Ranking 4 shapes of H₆⁵⁺

Shape I: Sites 1–6 are fixed at (0,0,1), (1,1,2), (1,3,0), (2,2,1), (3,3,2) and (4,4,1), in units of 3.5/√3.
Shape II: Sites 1–6 are fixed at (0,1,0), (1,0,1), (2,1,2), (3,2,1), (4,3,2) and (5,4,1), in units of 3.5/√3.
Shape III: Sites 1–6 are fixed at (0,1,2), (1,0,1), (1,2,3), (2,1,0), (3,2,1) and (4,3,0), in units of 3.5/√3.
Shape IV: Sites 1–6 are fixed at (0,1,3), (1,0,2), (2,1,1), (3,2,2), (3,4,0) and (4,3,1), in units of 3.5/√3.
Each site holds a proton. An electron in ℝ³ has H = −½Δ − Σ Zᵢ/rᵢ in atomic units, Zᵢ being the 6 charges and rᵢ its distances to them. How do I, II, III and IV rank by the ground energy E, and by E + U with the nuclear repulsion U?

Bounds are rounded outwards (lower ones down, upper ones up). Differences and the percentage come from the printed bounds.

First, each one's point group, its repulsion, and the upper bound from an atomic orbital exp(−Zᵢrᵢ) on the best site:
I (Cs): U = 5/3.5 + 5/√(98/3) + 2/√(134.75/3) + 2/√(232.75/3) + 1/√(392/3) is in [2.91635, 2.91636]. Site 4 feels the potential 3/3.5 + 2/5.72 ≈ 1.21, and gives E ≤ −1.70.
II (C₁): U = 5/3.5 + 4/√(98/3) + 1/√(134.75/3) + 2/√(232.75/3) + 1/√98 + 1/√(392/3) + 1/√(428.75/3) is in [2.77684, 2.77685]. Site 4 feels the potential 2/3.5 + 2/5.72 + 1/6.70 ≈ 1.07, and gives E ≤ −1.56.
III (C₁): U = 5/3.5 + 5/√(98/3) + 2/√(134.75/3) + 2/√(232.75/3) + 1/√98 is in [2.92988, 2.92989]. Site 4 is as in II.
IV (C₂): U = 5/3.5 + 4/√(98/3) + 2/√(134.75/3) + 1/√(232.75/3) + 2/√98 + 1/10.5 is in [2.83764, 2.83765]. Site 3 feels the potential 2/3.5 + 2/5.72 + 1/6.70 ≈ 1.07, and gives E ≤ −1.56.

By Lieb's monotonicity theorem, E can't fall if none of the 15 distances shrinks.
E(III) ≤ E(II): sending III's sites 1–6 to II's 2, 3, 1, 4, 5, 6 stretches R₁₅ from 6.70 to 8.81, R₁₆ from 9.90 to 11.4, R₃₅ from 5.72 to 9.90 and R₃₆ from 8.81 to 12.0.
E(IV) ≤ E(II): sending IV's sites 1–6 to II's 1, 2, 3, 4, 6, 5 stretches R₁₅ from 10.5 to 12.0, R₂₅ from 9.90 to 11.4 and R₃₅ from 6.70 to 8.81.

Write E = −k²/2. Relative to −½Δ + k²/2, each k/rᵢ has the eigenvalue 1/n on the nth shell of Sturmians (hydrogen orbitals with exponent k) about its site. Raising these to 1/(N+1) past shell N can only strengthen the attraction, and dropping them only weaken it, so finite matrices enclose E (Birman–Schwinger). The table has these enclosures, and how many of the 6 pairs they order.
N | I | II | III | IV | by E | by E+U | time
2 | [−3.56, −0.86] | [−3.56, −0.83] | [−3.56, −0.84] | [−3.56, −0.84] | 0 | 0 | 60 ms
4 | [−2.09, −1.31] | [−2.08, −1.20] | [−2.08, −1.26] | [−2.08, −1.22] | 0 | 0 | 0.1 s
6 | [−1.82, −1.58] | [−1.75, −1.43] | [−1.77, −1.51] | [−1.76, −1.47] | 0 | 0 | 0.4 s
8 | [−1.764, −1.692] | [−1.68, −1.56] | [−1.699, −1.617] | [−1.686, −1.599] | 2 | 2 | 1.8 s

N = 8 leaves open I/III, III/IV in E, and I/II, I/IV, II/IV, III/IV in E + U. The ground state is invariant under its point group, and the same shells give a floor ρ under the second invariant level. So an invariant Gaussian trial function with variance σ² has Temple's E ≥ ⟨H⟩ − σ²/(ρ − ⟨H⟩).
I: 390 functions (10 s) give E ≤ ⟨H⟩ ≤ −1.736627 and σ² ≤ 2.77×10⁻⁵; with ρ = −1.57, E(I) ≥ −1.736627 − 2.77×10⁻⁵/0.166627 ≥ −1.73680.
II: 678 functions (15 s) give E ≤ ⟨H⟩ ≤ −1.631576 and σ² ≤ 3.16×10⁻⁵; with ρ = −1.6, E(II) ≥ −1.631576 − 3.16×10⁻⁵/0.031576 ≥ −1.6326.
III: 678 functions (15 s) give E ≤ ⟨H⟩ ≤ −1.666622 and σ² ≤ 3.16×10⁻⁵; with ρ = −1.63, E(III) ≥ −1.666622 − 3.16×10⁻⁵/0.036622 ≥ −1.66749.
IV: 339 functions (8.0 s) give E ≤ ⟨H⟩ ≤ −1.651649 and σ² ≤ 2.96×10⁻⁵; with ρ = −1.54, E(IV) ≥ −1.651649 − 2.96×10⁻⁵/0.111649 ≥ −1.65192.

With the best bounds above, the differences in E are III − I in [0.0691, 0.0702], IV − III in [0.0147, 0.0159] and II − IV in [0.0190, 0.0204]. So I < III < IV < II. The widest enclosure is 0.98% of the least difference between I and II, 0.104027. Despite a smaller U, I binds the electron better than III. The differences in E + U are I − II in [0.0342, 0.0355], IV − I in [0.00598, 0.00646] and III − IV in [0.0763, 0.0776]. So II < I < IV < III. I beats IV although its nuclei repel more.